Two electrons on a ring with a lattice of two wells

Two electrons (ħ = m = 1) move in the continuum on a ring of circumference 6, with −3 ≤ x ≤ 3, in the potential v(x) = −cos(πx/1.5). They have the softened Coulomb repulsion w(r) = 1/√(r² + 1) along the chord r = (6/π)|sin(πΔx/6)|. E is the lowest singlet without flux. What does a flux Φ of half a quantum do?

Bounds, including those on w and one-electron levels, are rounded outwards (lower ones down, upper ones up). Gaps come from the printed numbers.

The lowest one-electron levels are:
Φ | orbital | free wavenumber | energy to first order in v | certified at least
0 | 1 | 0 | 0 + 0 | −0.211
0 | 2, 3 | ±(1/3)π | 0.548 + 0 ± 0.500 | −0.003, 0.984
½ | 1, 2 | ±(1/6)π | 0.137 + 0 ± 0 | −0.124, −0.124
Dropping w gives E ≥ −2 × 0.211 = −0.422, and w ≥ w(6/π) ≥ 0.463 raises that to 0.041.

A preliminary trial state gives E ≤ 0.19. Bazley's inequality w ≥ P[P(w + c)⁻¹P]⁻¹P − c holds for any projection P and shift c > 0. If P keeps the orbital products with energy under the cutoff 0.19 + c, all others stay at or above 0.19, and a finite matrix gives the bound. For the orbitals (1,1) alone, ⟨w⟩ ≈ 0.667 would become 1/0.7457 − 0.7 ≈ 0.641 at c = 0.7. The cutoff 0.89 keeps (1,1), (1,2), (1,3) and (2,2), where 1/(w + 0.7) ≈ [[0.746, 0, 0, −0.090], [0, 0.654, 0, 0], [0, 0, 0.714, 0], [−0.090, 0, 0, 0.741]]. From unrounded entries and orbital energies, H becomes [[0.240, 0, 0, 0.165], [0, 0.616, 0, 0], [0, 0, 1.475, 0], [0.165, 0, 0, 0.665]], which gives 0.183. The final trial state's main configurations in the first eight orbitals have these uncertified weights.
orbitals | energy | in that matrix's lowest state | in the final trial state
(1,1) | −2 × 0.211 = −0.422 | 0.8950 | 0.8925
(2,2) | −2 × 0.003 = −0.006 | 0.1050 | 0.1068
(3,3) | 2 × 0.984 = 1.968 | left out | 0.0007
all others | – | under 0.0005 | under 0.0005

Rayleigh–Ritz gives upper bounds, and gaps are relative to w's effect, 0.607.
c | cutoff | states | lower | upper | gap | time
0.7 | 0.89 | 4 | 0.1835 | 0.1870 | 0.58% | 50 ms
3 | 3.19 | 11 | 0.18509 | 0.18526 | 0.028% | 50 ms
10 | 10.19 | 34 | 0.1851496 | 0.1851529 | 0.00054% | 50 ms
At the fixed cutoff 3.19, c = 0.15 gives 0.184549, c = 1.5 gives 0.184983, c = 3 gives 0.185092 and c = 3.3 gives only the omitted states' 3.19 − 3.3 = −0.11. Altogether 0.1851496 ≤ E ≤ 0.1851529.

The same method encloses the other states.
state | bound without w | main orbitals and weight | lower | upper | minus E
lowest triplet at Φ = 0 | −0.214 | (1,2), over 99% | 0.2882415 | 0.2882423 | [0.1030886, 0.1030927]
lowest singlet at Φ = ½ | −0.248 | degenerate | 0.2662451 | 0.2662456 | [0.0810922, 0.0810960]
lowest triplet at Φ = ½ | −0.248 | degenerate | 0.2583029 | 0.2583041 | [0.0731500, 0.0731545]
The flux raises the ground state by between 0.0731500 and 0.0731545. The ground state is a singlet at Φ = 0 and a triplet at Φ = ½.

Other repulsions give:
w | ground state at Φ = 0 | at Φ = ½ | shift
0.1/√(r² + 1) | singlet [−0.35492, −0.35491] | triplet [−0.19570, −0.19569] | [0.15921, 0.15923]
0.25/√(r² + 1) | singlet [−0.25856, −0.25855] | triplet [−0.11985, −0.11984] | [0.13870, 0.13872]
0.5/√(r² + 1) | singlet [−0.10440, −0.10439] | triplet [0.00640, 0.00641] | [0.11079, 0.11081]
1.5/√(r² + 1) | singlet [0.45858, 0.45859] | triplet [0.50948, 0.50949] | [0.05089, 0.05091]